Extinction rate of a population with infection, one-way infection, gap filling and death by crowding

Each site of an infinite chain is empty (0) or holds a particle (1). Strings of adjacent sites change as follows:
1 → 0 at rate 1
10 → 11 and 01 → 11 at rate 0.25 each
10 → 11 at rate 0.5
101 → 111 at rate 0.25
111 → 101 at rate 2
Bound the gap α above the empty state: the supremum of the rates at which the mean particle number decays exponentially from every finite start.

Bounds are rounded outwards (lower ones down, upper ones up). The percentage width comes from the printed bounds.

Let [w] count the occurrences of a pattern w, with * for any site, and let a prime denote the expected rate of change. Empty sites can be eliminated, as in [10] = [1] − [11]. Then
[1]′ = −[11] + 0.25[1*1] − 2.25[111]
[11]′ = [1] − 3[11] + 1.5[1*1] − 5.5[111]
[1*1]′ = [11] − 2[1*1] − [111] + [1**1] − 0.5[11*1] − 4.5[1111]
[111]′ = [11] + 1.25[1*1] − 7.25[111] + [1*11] + 0.5[11*1] − 5.5[1111]

Lower bounds. These equations need not close. It is enough to find a combination F, at least a multiple of the particle number, with F′ ≤ −γF in every finite configuration; then α ≥ γ.
- F = [1] has F′ = −[11] + 0.25[1*1] − 2.25[111]. On the configurations 1, 11, 101, 111, 1001, 1011, 1101, 1111, −F′/F is 0, 0.50, −0.13, 1.33, 0, 0.25, 0.25, 1.75. In general −F′ + 0.25F = 1.25[11] + 0.25[001] + 2[111] ≥ 0, which does not show decay.
- F = 50[1] − 19[11] = 31[1] + 19[01] has F′ = −19[1] + 7[11] − 16[1*1] − 8[111]. On the configurations 1, 11, 101, 111, 1001, 1011, 1101, 1111, −F′/F is 0.38, 0.38, 0.54, 0.60, 0.38, 0.50, 0.50, 0.72. In general −F′ − 0.38F = 0.22[11] + 16[101] + 24[111] ≥ 0, so α ≥ 0.38.
- F = 12[1] − 5[11] − 2[1*1] + [111] = 6[1] + 4[01] + 2[001] + [011] has F′ = −5[1] + 2[11] + 0.75[1*1] − 4.75[111] − 2[1**1] + [1*11] + 1.5[11*1] + 3.5[1111]. On the configurations 1, 11, 101, 111, 1001, 1011, 1101, 1111, −F′/F is 0.42, 0.42, 0.42, 0.60, 0.50, 0.46, 0.44, 0.58. In general −F′ − 0.41F = 0.08[1] + 0.05[11] + 0.07[101] + 0.41[111] + 4[0111] + 2[1001] + [1011] + 0.5[1101] ≥ 0, so α ≥ 0.41.

Upper bounds. Ending the process once its particles span more than 3 sites only speeds the decay. The shapes 1, 11, 101, 111 then have the generator G = [[−2,1,0,0], [2,−3,0,1], [2,0,−4.25,1.25], [0,2,3,−6]]. The vector f = (20, 26, 18, 20) has −Gf = (14, 18, 11.5, 14) ≤ 0.700f, so α ≤ 0.700. Widths 2, 4, 6, 9, 12 with f optimized give 1.00, 0.571, 0.486, 0.4589, 0.45494 (the last in 4 s).

An F with F′ ≥ −γF likewise gives α ≤ γ. Linear programs over the patterns up to each length, verified in integers, give:
length | α ≥ | α ≤ | seconds
1 | fails (≈ −0.25) | 3.00 | 0.2
2 | 0.381 | 0.807 | 0.2
3 | 0.421 | 0.595 | 0.2
4 | 0.4491 | 0.514 | 0.2
5 | 0.4533 | 0.480 | 0.3
6 | 0.45409 | 0.467 | 0.7
8 | 0.45425 | 0.4574 | 10

So 0.45425 ≤ α ≤ 0.45494, a width of 0.15% of the upper bound. Of the lengths tried, 2 is the first to prove exponential extinction.